The saturation field of the spin-1 XXZ bond-alternating chain with single-ion anisotropy

Each cell n ∈ ℤ has spins aₙ and bₙ of length 1 (ħ = 1), and

H = H₀ − h Sᶻ_total, with H₀ = Σₙ [aˣₙbˣₙ + aʸₙbʸₙ + 3 aᶻₙbᶻₙ − 0.5 (bˣₙaˣₙ₊₁ + bʸₙaʸₙ₊₁) − 1.5 bᶻₙaᶻₙ₊₁ − 0.25 [(aᶻₙ)² + (bᶻₙ)²]].

Bracket h_sat, the least h at which the polarized state is a ground state.

Bounds and percentage ranges are rounded outwards (lower ends down, upper ends up). Excesses come from the printed numbers.

The polarized state has ⟨H₀⟩ = 3 × 1 − 1.5 × 1 − 2 × 0.25 × 1 = 1 per cell. A magnon (one spin lowered by a step) of momentum k costs an eigenvalue of h + T, where the Hermitian matrix T has

T_aa = −1.25, T_bb = −1.25, T_ab = 1 − 0.5 e^(−ik).

With u = cos k, det(h + T) = h² − 2.5h + u + 0.3125. This is (h − 1.75)(h − 0.75) at k = 0 and (h − 2.75)(h + 0.25) at k = π. Over all k, the largest root in h occurs at k = π. Below it a magnon lowers the energy, so h_sat ≥ h₁ = 2.75, where det(h + T) = u + 1.

For each spin let ν = s − Sᶻ and β = S⁺/√(2s). Then, summing the quadratic form over sites, H = const + β†(h + T)β + V, with

V = Σₙ [3 ν(aₙ)ν(bₙ) − 1.5 ν(bₙ)ν(aₙ₊₁) + (h − 1.75) ν(aₙ)(ν(aₙ) − 1)/2 + (h − 1.75) ν(bₙ)(ν(bₙ) − 1)/2].

At h = 2.75, with |A|² = A†A, β†(h + T)β = Σₙ [(1/2) |a⁺ₙ + b⁺ₙ|² + (1/4) |b⁺ₙ − a⁺ₙ₊₁|²]. Magnons attract through ν(bₙ)ν(aₙ₊₁), so h₁ might not suffice.

N magnons that change H₀ by E prove h_sat ≥ −E/N. A site named twice is lowered twice. On Bloch sums of the magnon pairs a₁a₂, a₁b₂, b₁a₂ and b₁b₂ with momentum 0, H₀ changes by [[−2.5, 1, 1, 0], [1, −2.5, 0, 1], [1, 0, −4, 1], [0, 1, 1, −2.5]], with lowest level at most −5.0957, so h_sat ≥ 2.5478, not yet above h₁. Each row below limits the span from the first magnon to the last, in sites ordered a₁, b₁, a₂, …, which cramps the larger N.

N | greatest span | states | momentum | mean span | h_sat ≥ | above h₁?
2 | 48 | 98 | 0 | 3.5 | 2.76817 | yes
3 | 24 | 648 | π | 3.3 | 2.78545 | yes
4 | 12 | 860 | 0 | 1.1 | 3.07876 | yes
5 | 8 | 756 | π | 5.2 | 2.98842 | yes
6 | 6 | 432 | 0 | 5.2 | 2.92819 | yes

The four magnons favour b₁b₁a₂a₂ (95%), a₁b₁a₂a₂ (2.4%) and b₁b₁a₂b₂ (2.4%), with the rest spread over other configurations.

From above, H is the sum of the translates of

K = aˣ₁bˣ₁ + aʸ₁bʸ₁ + 3 aᶻ₁bᶻ₁ − (1/2) (bˣ₁aˣ₂ + bʸ₁aʸ₂) − (3/2) bᶻ₁aᶻ₂ − (1/8) [(aᶻ₁)² + (aᶻ₂)²] − (1/4) (bᶻ₁)² − h[(1/2) (aᶻ₁ + aᶻ₂) + bᶻ₁],

whose polarized state lies below all its states with 1, 2, 3 and 4 magnons beyond h ≈ 6.162, 6.127, 3.092 and 2.105 respectively (no larger number needs more than the highest of these), so h_sat ≤ 6.162. Longer runs of sites, and added terms that cancel between translates, give these upper bounds:

best cluster tried of each length | equal shares | best terms added | excess over 3.07876 | time
a₁b₁a₂ | 6.162 | 3.095 | 0.53% | 0.07 s
a₁…b₂ | 3.165 | 3.0844 | 0.18% | 0.1 s
a₁…a₃ | 4.706 | 3.07932 | 0.018% | 0.2 s
a₁…b₃ | 3.178 | 3.07908 | 0.010% | 1 s

So 3.07876 ≤ h_sat ≤ 3.07908, which exceeds h₁ by 11.9 to 12.0%. The lower bound comes from the row with N = 4 and greatest span 12, and the upper from the row a₁…b₃, by separate certificates that are not printed.

With coupling g on (aᶻₙ)² + (bᶻₙ)², and 2, 3 and 4 magnons kept within spans of only 32, 16 and 10 sites, which can understate or hide their binding:

g | h₁ | reached at | from 2 to 4 magnons | best upper bound on a₁…b₃
−0.125 | 2.875 | k = π | 3.0821 (N = 4) | 3.0827
−0.375 | 2.625 | k = π | 3.0757 (N = 4) | 3.0760
−0.5 | 2.5 | k = π | 3.0729 (N = 4) | 3.0731
−0.75 | 2.25 | k = π | 3.0679 (N = 4) | 3.0680
−1 | 2 | k = π | 3.0635 (N = 4) | 3.0637